Comparing 11 minima of two electrons on three charges 3/4

Two electrons move in the continuum around fixed charges 3/4, 3/4 and 3/4. In atomic units Ĥ has their kinetic energy and all Coulomb energies, including C/R among the centres. E(R) is the lowest level of the symmetry named:
(a) X(1) and X(3) are each a distance R from X(2), at an angle of 90°: ³B₂ of C2v, in the yz plane
(b) X(1) and X(3) are each a distance R from X(2), at an angle of 120°: ¹B₁ of C2v, in the yz plane
(c) X(1) and X(3) are each a distance R from X(2), at an angle of 120°: ¹B₂ of C2v, in the yz plane
(d) X(1) and X(3) are each a distance R from X(2), at an angle of 120°: ³A₁ of C2v
(e) X(1) and X(3) are each a distance R from X(2), at an angle of 120°: ³B₁ of C2v, in the yz plane
(f) X(1) and X(3) are each a distance R from X(2), at an angle of 120°: ³B₂ of C2v, in the yz plane
(g) X(1), X(2) and X(3) form an equilateral triangle of side R: ¹E′ of D3h
(h) X(1), X(2) and X(3) form an equilateral triangle of side R: ¹A₂″ of D3h
(i) X(1), X(2) and X(3) form an equilateral triangle of side R: ³A₁′ of D3h
(j) X(1), X(2) and X(3) form an equilateral triangle of side R: ³E′ of D3h
(k) X(1), X(2) and X(3) form an equilateral triangle of side R: ³A₂″ of D3h
How do their minima over R compare?

Bounds are rounded outwards (lower ones down, upper ones up). Differences between minima and their percentages come from the printed bounds.

At sizes chosen from an uncertified scan of each curve, correlated Gaussians give upper bounds. Lower bounds come from Bazley's projection of the repulsion, or from Temple's inequality weighted by the inverse kinetic energy, with Bazley's bound on the next level of the same symmetry. Near each minimum:

curve | C | enclosures of E at sizes R
(a) | 2·(9/16)/1 + (9/16)/1.414 ≈ 1.523 | [−0.70388033, −0.70387664] at 2.84, [−0.70388770, −0.70388382] at 2.85, [−0.70388120, −0.70387801] at 2.875
(b) | 2·(9/16)/1 + (9/16)/1.732 ≈ 1.450 | [−0.484772, −0.484640] at 2.4, [−0.484933, −0.484821] at 2.48, [−0.484756, −0.484633] at 2.56
(c) | 2·(9/16)/1 + (9/16)/1.732 ≈ 1.450 | [−0.6100876, −0.6100727] at 3.83, [−0.61009591, −0.61008922] at 3.86, [−0.61010923, −0.61010154] at 3.92, [−0.61009532, −0.61008824] at 3.98
(d) | 2·(9/16)/1 + (9/16)/1.732 ≈ 1.450 | [−0.60279385, −0.60278716] at 5.01, [−0.60280832, −0.60280101] at 5.1, [−0.60279267, −0.60278738] at 5.15
(e) | 2·(9/16)/1 + (9/16)/1.732 ≈ 1.450 | [−0.5104032, −0.5103435] at 2.345, [−0.5105072, −0.5104486] at 2.4, [−0.5103971, −0.5103433] at 2.455
(f) | 2·(9/16)/1 + (9/16)/1.732 ≈ 1.450 | [−0.72302254, −0.72302010] at 2.626, [−0.72302802, −0.72302528] at 2.64, [−0.72302305, −0.72302058] at 2.65
(g) | 3·(9/16)/1 = 1.6875 | [−0.59864360, −0.59864249] at 6.77, [−0.59864523, −0.59864417] at 6.8, [−0.598643223, −0.598642456] at 6.845
(h) | 3·(9/16)/1 = 1.6875 | [−0.4946928, −0.4946499] at 2.625, [−0.4947544, −0.4947178] at 2.67, [−0.4946913, −0.4946581] at 2.72
(i) | 3·(9/16)/1 = 1.6875 | [−0.49785419, −0.49785131] at 2.535, [−0.49785864, −0.49785585] at 2.55, [−0.49785327, −0.49785058] at 2.56
(j) | 3·(9/16)/1 = 1.6875 | [−0.66370588, −0.66370378] at 3.39, [−0.66371003, −0.66370793] at 3.4, [−0.66370585, −0.66370360] at 3.43
(k) | 3·(9/16)/1 = 1.6875 | [−0.5242765, −0.5242605] at 2.59, [−0.5243125, −0.5242935] at 2.62, [−0.5242755, −0.5242577] at 2.655

Scaling lengths by R turns R²Ĥ into a kinetic energy plus R times a fixed potential, so R²E is concave and lies above its chords. The chords through those sizes bound the minimum, and chords through further ones, which are not listed, show that E is higher in the rest of the range given. Where that range is open at one end or both, bounds without the electrons' repulsion cover what remains. A minimum over less than all R may be only local.

curve | sizes solved | range | R at the minimum | minimum | above (f)
(a) | 15 | all R | 2.84 to 2.875 | [−0.7038981, −0.70388382] | [0.01912718, 0.01914698] (±0.052%)
(b) | 13 | R ≤ 20 | 2.4 to 2.56 | [−0.48500, −0.484821] | [0.23802528, 0.2382098] (±0.039%)
(c) | 24 | R ≤ 55 | 3.83 to 3.98 | [−0.6101393, −0.61010154] | [0.11288598, 0.11292926] (±0.019%)
(d) | 24 | all R | 5.01 to 5.15 | [−0.6028492, −0.60280101] | [0.12017608, 0.12022979] (±0.022%)
(e) | 11 | R ≤ 11 | 2.345 to 2.455 | [−0.510535, −0.5104486] | [0.21249028, 0.2125822] (±0.022%)
(f) | 15 | all R | 2.626 to 2.65 | [−0.7230308, −0.72302528] | —
(g) | 27 | R ≤ 28 | 6.77 to 6.845 | [−0.5986508, −0.59864417] | [0.12437448, 0.12438663] (±0.0049%)
(h) | 11 | R ≤ 21 | 2.625 to 2.72 | [−0.494772, −0.4947178] | [0.22825328, 0.2283130] (±0.013%)
(i) | 12 | R ≤ 12 | 2.535 to 2.56 | [−0.4978611, −0.49785585] | [0.22516418, 0.22517495] (±0.0024%)
(j) | 18 | all R | 3.39 to 3.43 | [−0.6637209, −0.66370793] | [0.05930438, 0.05932287] (±0.016%)
(k) | 11 | R ≤ 20 | 2.59 to 2.655 | [−0.524321, −0.5242935] | [0.19870428, 0.1987373] (±0.0083%)

The minima are ordered (f) < (a) < (j) < (c) < (d) < (g) < (k) < (e) < (i) < (h) < (b). At R = 2.64, (f) is at least 0.01912718 below each of the others anywhere in its range. Nothing is proved about other shapes.